A lower bound from overlapping impurity models for a C₁₂H₁₂ hydrocarbon with one octagon in the Hubbard model

The molecule is C₁₂H₁₂, with the SMILES C=CC1=CC=CC(C=C)=CC=C1. Its 12 carbons, numbered in that order, have one π orbital each, and the 12 bonds are 1–2–…–9, 10–11–12, 3–12 and 7–10. The Hamiltonian is H = −t Σ hᵢⱼ + U Σ nᵢ↑nᵢ↓, where hᵢⱼ = Σσ (c†ᵢσ cⱼσ + h.c.) hops along a bond. Here t = 1 and U = 2, so energies are in units of t.

We bound E₀, the lowest energy of this finite lattice model with 12 π electrons, by writing H as small impurity models plus free electrons.

Bounds are rounded outwards (lower ones down, upper ones up). Gaps and their percentages come from the printed numbers.

The Hückel levels are ±2.175, ±1.848, ±1.414, ±1.126, ±0.765 and 0 (twice), so 12 free electrons leave an open shell, with two in the two orbitals at 0. The best determinant found, which breaks spin symmetry with |n↑ − n↓| up to 0.52, gives −9.128 and a Lanczos vector of spin 0 over 853,776 determinants gives E₀ ≤ −9.869. The difference, 0.741, serves as the correlation energy.

Let P be the spin-summed density matrix of free electrons at a temperature τ. For τ = 0.5, the best of seven tried for single atoms, the chemical potential is 0.00 and the occupations, each rounded from its full value, are 1.97, 1.95, 1.89, 1.81, 1.64, 1.00 (×2), 0.36, 0.19, 0.11, 0.05 and 0.03. In P, atom i is tied to just one other orbital, its bath fᵢ ∝ Σ Pᵢⱼcⱼ over j ≠ i. Since 2n↑n↓ = (n − 1)² + (n − 1), we take from H, for each atom, the two-orbital piece (nᵢ − 1)² − vΣσ(c†ᵢσfᵢσ + h.c.), with fᵢ normalized. What remains has no interaction, and the lowest energies of all the parts add up to a lower bound, although the fᵢ overlap. A piece's lowest energy is 0.5 − √(0.25 + 4v²). Below, fᵢ is row i of 100P, rounded and without its smallest entries, for the first of the equivalent atoms; v is tuned; and the slack is the piece's mean in the symmetry-averaged trial state less its bound.

atoms | fᵢ ∝ | v | energy ≥ | slack
1, 9 | 67c₂ − 10c₄ − 10c₁₂ | 0.39 | −0.4265 | 0.058
2, 8 | 67c₁ + 48c₃ − 8c₅ − 8c₁₁ + 3c₇ | 0.63 | −0.8556 | 0.045
3, 7 | 49c₄ + 49c₁₂ + 48c₂ − 7c₆ − 7c₁₀ + 3c₈ | 0.49 | −0.6002 | 0.118
4, 6, 10, 12 | 57c₅ + 49c₃ − 10c₁ − 7c₇ − 6c₁₁ | 0.4 | −0.4434 | 0.113
5, 11 | 57c₄ + 57c₆ − 8c₂ − 8c₈ − 6c₁₀ − 6c₁₂ | 0.49 | −0.6002 | 0.099

The 12 pieces add up to at least −6.7386. H's one-body matrix less theirs has eigenvalues e = ±1.062, ±0.700, ±0.414, ±0.053, ±0.002 and 0 (twice), and the remainder is Σ e(n − 1) over those orbitals. With 12 electrons Σ e(n − 1) is at least −4.463, so E₀ ≥ −4.463 − 6.7386 = −11.2016. The 12 pieces' slacks add up to 1.092, which is 82% of the 1.3326 between this and the upper bound.

With P unrounded, τ sets how far the baths reach. A piece can also be a bond with its baths (orthogonalized to it and each other), any one-body terms and tuned shares of U. Each bound is found and verified in about 0.07 s for atoms and 0.3 s for bonds, and gaps are shares of the correlation energy.

τ | neighbours' share of Σ Pᵢⱼ², i ≠ j | E₀ ≥ from 12 atoms | gap | E₀ ≥ from 12 bonds | gap
0.1 | 93% | −11.261 | 188% | −10.647 | 105%
0.2 | 94% | −11.242 | 185% | −10.626 | 102%
0.3 | 95% | −11.207 | 181% | −10.574 | 95%
0.5 | 97% | −11.194 | 179% | −10.484 | 83%
0.7 | 99% | −11.254 | 187% | −10.452 | 79%
1 | 99% | −11.361 | 201% | −10.463 | 80%
2 | >99.9% | −11.500 | 220% | −10.528 | 89%

At τ = 0.7, the 14 connected triples with their baths (up to six orbitals, 12 s) give E₀ ≥ −10.131, a gap of 35%. Without baths, the bounds and gaps are −14.658 (646%) for atoms, −13.019 (425%) for bonds, −11.491 (219%) for triples and −10.705 (113%) for connected sets of four. At best, −10.131 ≤ E₀ ≤ −9.869. At other U, the best of those temperatures give:

U | best determinant | E₀ ≤ | τ | E₀ ≥ from atoms | gap | τ | E₀ ≥ from bonds | gap
0.5 | −13.217 | −13.273 | 0.1 | −13.723 | 804% | 0.3 | −13.527 | 454%
1 | −11.798 | −12.015 | 0.2 | −12.818 | 370% | 0.5 | −12.450 | 200%
4 | −5.573 | −6.860 | 1 | −8.618 | 137% | 1 | −7.403 | 42%
8 | −2.945 | −3.955 | 2 | −5.464 | 149% | 2 | −4.346 | 39%